Moments of a positive wave function for a sextic potential in three dimensions

(a) A particle in three dimensions has H = −∇² + V with V = r⁶ + 4r⁴ − 4r² (ħ²/2m = 1). E₀ is its lowest energy. Enclose E₀ by the method of Handy and Bessis, with no trial state.
(b) E₀ is its lowest energy with angular momentum ℓ = 1. The rest is as in (a).
(c) E₀ is its lowest energy with angular momentum ℓ = 3. The rest is as in (a).

Bounds are rounded outwards (lower ones down, upper ones up). Gaps and percentages come from the rounded numbers as printed.

(a) The ground state has no node, so work among radial states. Here ∇²ψ = ψ″ + 2ψ′/r, with weight r².

The lowest eigenfunction ψ is positive, so μₙ = (r²ⁿ e^(−r⁴/4 − r²), ψ) are moments of a positive measure; set μ₀ = 1. Moving H onto the test function gives Eμₙ = (H(r²ⁿ e^(−r⁴/4 − r²)), ψ), which fixes each next moment.

Eμ₀ = 6μ₀ − 3μ₁ gives μ₁ = (6 − E)/3. Now μ₁ ≥ 0, that is E ≤ 6.

Eμ₁ = −6μ₀ + 14μ₁ + μ₂ gives μ₂ = (−E² + 20E − 66)/3. By Cauchy–Schwarz, μ₀μ₂ − μ₁² ≥ 0, that is −2E² + 36E − 117 ≥ 0. Its real zeros are near 4.25658 and 13.7. It is negative for E ≤ 4.256, so E₀ > 4.256.

Eμ₂ = −20μ₁ + 22μ₂ + 5μ₃ gives μ₃ = (−E³ + 42E² − 526E + 1572)/15. By Cauchy–Schwarz, μ₁μ₃ − μ₂² ≥ 0, that is −2E⁴ + 76E³ − 941E² + 4236E − 6174 ≥ 0. Its real zeros are near 3.12, 4.301738, 13.4 and 17.2. It is negative on [4.3018, 6], so E₀ < 4.3018.

Eμ₃ = −42μ₂ + 30μ₃ + 9μ₄ gives μ₄ = (−E⁴ + 72E³ − 1996E² + 21552E − 61020)/135. By Cauchy–Schwarz, μ₂μ₄ − μ₃² ≥ 0, that is −2E⁶ + 148E⁵ − 3917E⁴ + 47416E³ − 279768E² + 834768E − 1052028 ≥ 0. Its real zeros are near 4.294779, 13.8, 17.2 and 32.3. It is negative on [4.256, 4.2947], so E₀ > 4.2947.

So 4.2947 ≤ E₀ ≤ 4.3018, a gap of 0.14% of the zero-point energy (5.20). Numerically (uncertified) E₀ ≈ 4.29603. On the same scale the lower bounds 4.2560 and 4.2947 miss it by 0.77% and 0.026%, and the upper bounds 6.0000 and 4.3018 by 33% and 0.11%.

(b) Writing ψ = rYf(r), with Y a spherical harmonic, makes f a radial function in 5 dimensions, with ∇²f = f″ + 4f′/r and weight r⁴.

The lowest eigenfunction f is positive, so μₙ = (r²ⁿ e^(−r⁴/4 − r²), f) are moments of a positive measure; set μ₀ = 1. Moving H onto the test function gives Eμₙ = (H(r²ⁿ e^(−r⁴/4 − r²)), f), which fixes each next moment.

Eμ₀ = 10μ₀ − μ₁ gives μ₁ = 10 − E. Now μ₁ ≥ 0, that is E ≤ 10.

Eμ₁ = −10μ₀ + 18μ₁ + 3μ₂ gives μ₂ = (−E² + 28E − 170)/3. By Cauchy–Schwarz, μ₀μ₂ − μ₁² ≥ 0, that is −2E² + 44E − 235 ≥ 0. Its real zeros are near 9.12917 and 12.9. It is negative for E ≤ 9.129, so E₀ > 9.129.

Eμ₂ = −28μ₁ + 26μ₂ + 7μ₃ gives μ₃ = (−E³ + 54E² − 982E + 5260)/21. By Cauchy–Schwarz, μ₁μ₃ − μ₂² ≥ 0, that is −2E⁴ + 100E³ − 1651E² + 10700E − 22250 ≥ 0. Its real zeros are near 3.99, 9.18126, 12.5 and 24.4. It is negative on [9.182, 10], so E₀ < 9.182.

Eμ₃ = −54μ₂ + 34μ₃ + 11μ₄ gives μ₄ = (−E⁴ + 88E³ − 3196E² + 49232E − 243100)/231. By Cauchy–Schwarz, μ₂μ₄ − μ₃² ≥ 0, that is −2E⁶ + 188E⁵ − 6435E⁴ + 103288E³ − 851016E² + 3701680E − 7527300 ≥ 0. Its real zeros are near 9.168143, 13.2, 24.6 and 39.3. It is negative on [9.129, 9.1681], so E₀ > 9.1681.

So 9.1681 ≤ E₀ ≤ 9.1820, a gap of 0.14% of the height above the bottom of the well (10.1). Numerically (uncertified) E₀ ≈ 9.17118. On the same scale the lower bounds 9.1290 and 9.1681 miss it by 0.42% and 0.030%, and the upper bounds 10.0000 and 9.1820 by 8.2% and 0.11%.

(c) Writing ψ = r³Yf(r), with Y a spherical harmonic, makes f a radial function in 9 dimensions, with ∇²f = f″ + 8f′/r and weight r⁸.

Eμ₀ = 18μ₀ + 3μ₁ gives μ₁ = (E − 18)/3. Now μ₁ ≥ 0, that is E ≥ 18.

Eμ₁ = −18μ₀ + 26μ₁ + 7μ₂ gives μ₂ = (E² − 44E + 522)/21. By Cauchy–Schwarz, μ₀μ₂ − μ₁² ≥ 0, that is −2E² + 60E − 351 ≥ 0. Its real zeros are near 7.96 and 22.0356. It is negative for E ≥ 22.04, so E₀ < 22.04.

Eμ₂ = −44μ₁ + 34μ₂ + 11μ₃ gives μ₃ = (E³ − 78E² + 2326E − 23292)/231. By Cauchy–Schwarz, μ₁μ₃ − μ₂² ≥ 0, that is −2E⁴ + 148E³ − 3335E² + 24588E − 31266 ≥ 0. Its real zeros are near 1.59, 11.6, 21.6000 and 39.2. It is negative on [18, 21.6], so E₀ > 21.6.

So 21.60 ≤ E₀ ≤ 22.04, a gap of 1.9% of the height above the bottom of the well (22.6). Numerically (uncertified) E₀ ≈ 21.745. On the same scale the lower bounds 18.00 and 21.60 miss it by 17% and 0.64%, and the upper by 1.3%.